13 quantum particles joined as a ternary tree of depth two: bounds from springs

13 distinguishable particles of mass 1, except that number 13 has mass 4, move in the three-dimensional continuum at zero total momentum. They are bonded along 1–2, 1–3, 1–4, 2–5, 2–6, 2–7, 3–8, 3–9, 3–10, 4–11, 4–12, 4–13, and H = Σpᵢ²/2mᵢ + Σ_bonds v(r), with ħ = 1. Bound the ground-state energy E for v = −1/r and v = r³.

Bounds are rounded outwards (lower ones down, upper ones up), and the constants in their formulas in the safe direction. Percentages come from the printed numbers.

If the kinetic energy is at least Σap², with each p conjugate to its bond, then E is at least the sum of the lowest levels e(a) of ap² + v. The naive split divides each particle's 1/2m equally among its bonds. Any springs kr²/2 on the bonds give a split that wastes nothing: if their ground state has ⟨r²⟩ = (3/2)D on a bond, then a = kD²/2 and p = Σₗ⟨rₗ·r⟩pₗ/⟨r²⟩ (optimized Hall–Post). In the tables D, a and e are rounded down in turn, and sums count each bond of a row. For k = 1 the normal modes' z = ω² solve (z − 1)⁵(z² − 5z + 1)(4z⁵ − 53z⁴ + 232z³ − 370z² + 167z − 16) = 0, and are 0.131, 0.209, 0.515, 1, 1, 1, 1, 1, 2.24, 4.67, 4.79, 5.70, so Σω = ΣD ≈ 14.77.
bonds | naive a | D | a
1–2, 1–3 | 1/6 + 1/8 = 7/24 | 1.151243 | 0.662680
1–4 | 1/6 + 1/8 = 7/24 | 1.133106 | 0.641964
2–5, 2–6, 2–7, 3–8, 3–9, 3–10 | 1/8 + 1/2 = 5/8 | 1.303154 | 0.849105
4–11, 4–12 | 1/8 + 1/2 = 5/8 | 1.297405 | 0.841629
4–13 | 1/8 + 1/8 = 1/4 | 0.918816 | 0.422111

For v = −1/r, scaling gives e(a) = −0.25/a. The best springs obey k ∝ 1/D^(3/2), solved by iteration (0.2 s) and rounded.
bond | naive e | e at k = 1 | tuned k | D | a | e
1–2 (×2) | −0.8572 | −0.3773 | 0.38 | 1.9069 | 0.6908 | −0.3619
1–4 | −0.8572 | −0.3895 | 0.46 | 1.6759 | 0.6459 | −0.3871
2–5 (×6) | −0.4000 | −0.2945 | 0.22 | 2.7489 | 0.8312 | −0.3008
4–11 (×2) | −0.4000 | −0.2971 | 0.26 | 2.4552 | 0.7836 | −0.3191
4–13 | −1.0000 | −0.5923 | 1 | 0.9988 | 0.4988 | −0.5013
Summing over bonds gives E ≥ −6.7716 (naive), −4.0976 (k = 1) and −4.0552 (tuned k). Parabolas α + 0.0875 kr²/2 that touch v lie above it, so envelope theory gives Σα + (3/2)Σω ≤ −5.4067 + 12.1867 × √0.0875, and E ≤ −1.8018. A Gaussian with variances sD has ⟨H⟩ ≤ 3.0467/s − 6.4760/√s, so E ≤ −3.4413 at s = 0.885. Write it as exp(−ρ²/4s). Any function of this hyperradius ρ sees at most −0.33853∇² − 38.039/ρ in 36 dimensions, the operator that reproduces those terms, so E ≤ −3.4891. On a tree, a product of two-body ground states has no cross terms, so E ≤ 11 e(1) + e(5/8) ≤ −3.1500.
Thus −4.0552 ≤ E ≤ −3.4891. Relative to the best upper bound, the three splits fall short by 94%, 17% and 16%, and the envelope misses by 48%. Tuning the springs closes 7% of the gap left at k = 1.

For v = r³, scaling gives e(a) ≥ 3.45056 a^(3/5). The best springs obey k ∝ √D, solved by iteration (0.2 s) and rounded.
bond | naive e | e at k = 1 | tuned k | D | a | e
1–2 (×2) | 1.647 | 2.69570 | 0.95 | 1.178127 | 0.659292 | 2.68742
1–4 | 1.647 | 2.64481 | 0.95 | 1.163319 | 0.642822 | 2.64693
2–5 (×6) | 2.602 | 3.12799 | 1 | 1.304228 | 0.850505 | 3.13109
4–11 (×2) | 2.602 | 3.11144 | 1 | 1.301123 | 0.846460 | 3.12214
4–13 | 1.501 | 2.05657 | 0.87 | 0.975302 | 0.413778 | 2.03212
Summing over bonds gives E ≥ 27.258 (naive), 35.08360 (k = 1) and 35.08471 (tuned k). Parabolas α + 3.15 kr²/2 that touch v lie below it, so envelope theory gives Σα + (3/2)Σω ≥ −6.501 + 21.929 × √3.15, and E ≥ 32.419. A Gaussian with variances sD has ⟨H⟩ ≤ 5.4824/s + 106.48 s^(3/2), so E ≤ 35.203 at s = 0.26. Functions of its hyperradius see at most −0.60916∇² + 0.48299 ρ³ in 36 dimensions, so E ≤ 35.188. On a tree, a product of two-body ground states has no cross terms, so E ≤ 11 e(1) + e(5/8) ≤ 40.559, as e(1) ≤ 3.45057.
Thus 35.08471 ≤ E ≤ 35.188. Relative to the best upper bound, the three splits fall short by 23%, 0.30% and 0.29%, and the envelope misses by 7.9%. Tuning the springs closes 1% of the gap left at k = 1.